Bazley's bounds for two electrons in a three-dimensional trap, with screened Coulomb repulsion

Two electrons in ℝ³ have H = ½(p₁² + p₂² + r₁² + r₂²) + V in oscillator units, with V = 3/(r + r³) at distance r. E is the lowest level with relative angular momentum 0 (a singlet) and an unexcited centre of mass.

Bounds are rounded outwards (lower ones down, upper ones up). Gaps and other percentages come from the printed numbers.

Write the state as f(r) times the free exp(−r²/4). On f, H = 3 + K + V, and means ⟨…⟩ have the weight r² exp(−r²/2). Here Krᵏ = k rᵏ − k(k + 1) rᵏ⁻², so Kr² = −6 + 2r² and Kr⁴ = −20r² + 4r⁴. ⟨Krᵏ⟩ = 0 and ⟨r⟩ = μ = 2√(2/π) ≈ 1.595769 give ⟨r²⟩ = 3, ⟨r³⟩ = 4μ, ⟨r⁴⟩ = 15, ⟨r⁵⟩ = 24μ, ⟨r⁶⟩ = 105, ⟨r⁷⟩ = 192μ, ⟨r⁸⟩ = 945, ⟨r⁹⟩ = 1920μ and ⟨r¹¹⟩ = 23040μ.

K has eigenfunctions f₀ = 1, f₁ = 1 − (1/3)r² and f₂ = 1 − (2/3)r² + (1/15)r⁴, at 0, 2 and 4, and ⟨f₁²⟩ = ⟨1 − (2/3)r² + (1/9)r⁴⟩ = 1 − 2 + 5/3 = 2/3 and ⟨f₂²⟩ = ⟨1 − (4/3)r² + (26/45)r⁴ − (4/45)r⁶ + (1/225)r⁸⟩ = 1 − 4 + 26/3 − 28/3 + 21/5 = 8/15. If P projects on the first n, Schwarz's inequality gives Bazley's V ≥ P(PV⁻¹P)⁻¹P. K plus this smaller operator is an n × n matrix with all other levels untouched, so its levels are lower bounds. V⁻¹ = (r + r³)/3 needs
⟨f₀|r + r³|f₀⟩ = ⟨r + r³⟩ = μ + 4μ = 5μ
⟨f₀|r + r³|f₁⟩ = ⟨r + (2/3)r³ − (1/3)r⁵⟩ = μ + (8/3)μ − 8μ = −(13/3)μ
⟨f₁|r + r³|f₁⟩ = ⟨r + (1/3)r³ − (5/9)r⁵ + (1/9)r⁷⟩ = μ + (4/3)μ − (40/3)μ + (64/3)μ = (31/3)μ
⟨f₀|r + r³|f₂⟩ = ⟨r + (1/3)r³ − (3/5)r⁵ + (1/15)r⁷⟩ = μ + (4/3)μ − (72/5)μ + (64/5)μ = (11/15)μ
⟨f₁|r + r³|f₂⟩ = ⟨r − (32/45)r⁵ + (4/15)r⁷ − (1/45)r⁹⟩ = μ − (256/15)μ + (256/5)μ − (128/3)μ = −(113/15)μ
⟨f₂|r + r³|f₂⟩ = ⟨r − (1/3)r³ − (34/45)r⁵ + (22/45)r⁷ − (19/225)r⁹ + (1/225)r¹¹⟩ = (47/3)μ.
Normalized, V⁻¹ ≈ [[2.660, −2.823, 0.5341], [−2.823, 8.245, −6.720], [0.5341, −6.720, 15.63]], which is inverted before rounding.
n = 1 gives the level 3/(5μ) ≈ 0.376 < 2, so E − 3 ≥ 0.375.
For n = 2, inverting and adding K gives [[0.59067, 0.20225], [0.20225, 2.19054]], with lowest eigenvalue 1.390605 − √(0.799935² + 0.20225²) ≈ 0.565 < 4, so E − 3 ≥ 0.565.
For n = 3, inverting and adding K gives [[0.722, 0.350, 0.126], [0.350, 2.356, 0.141], [0.126, 0.141, 4.120]], with lowest eigenvalue 0.648 < 6, so E − 3 ≥ 0.647.

Rayleigh–Ritz in the same functions gives upper bounds. Here are the bounds on E − 3, with gaps relative to V's shift of this level, about 0.742.
n | lower | upper | gap
1 | 0.375 | 1.105 | 98%
2 | 0.565 | 0.789 | 30%
4 | 0.685 | 0.752 | 9.0%
8 | 0.726 | 0.744 | 2.4%
16 | 0.7372 | 0.7422 | 0.67%
32 | 0.7399 | 0.7418 | 0.26%
The last step divides the gap by 0.67/0.26 ≈ 2.6 ≈ 2^1.4, and 89% of the rest is the lower bound's, measured from the middle of the final enclosure. Even functions miss the cusp f′(0)/f(0) = 3/2. Inner projections and Rayleigh–Ritz on 16 powers of r, odd ones included (0.11 s), give 0.7415866101 ≤ E − 3 ≤ 0.7415866130. Altogether 3.7415866101 ≤ E ≤ 3.7415866130.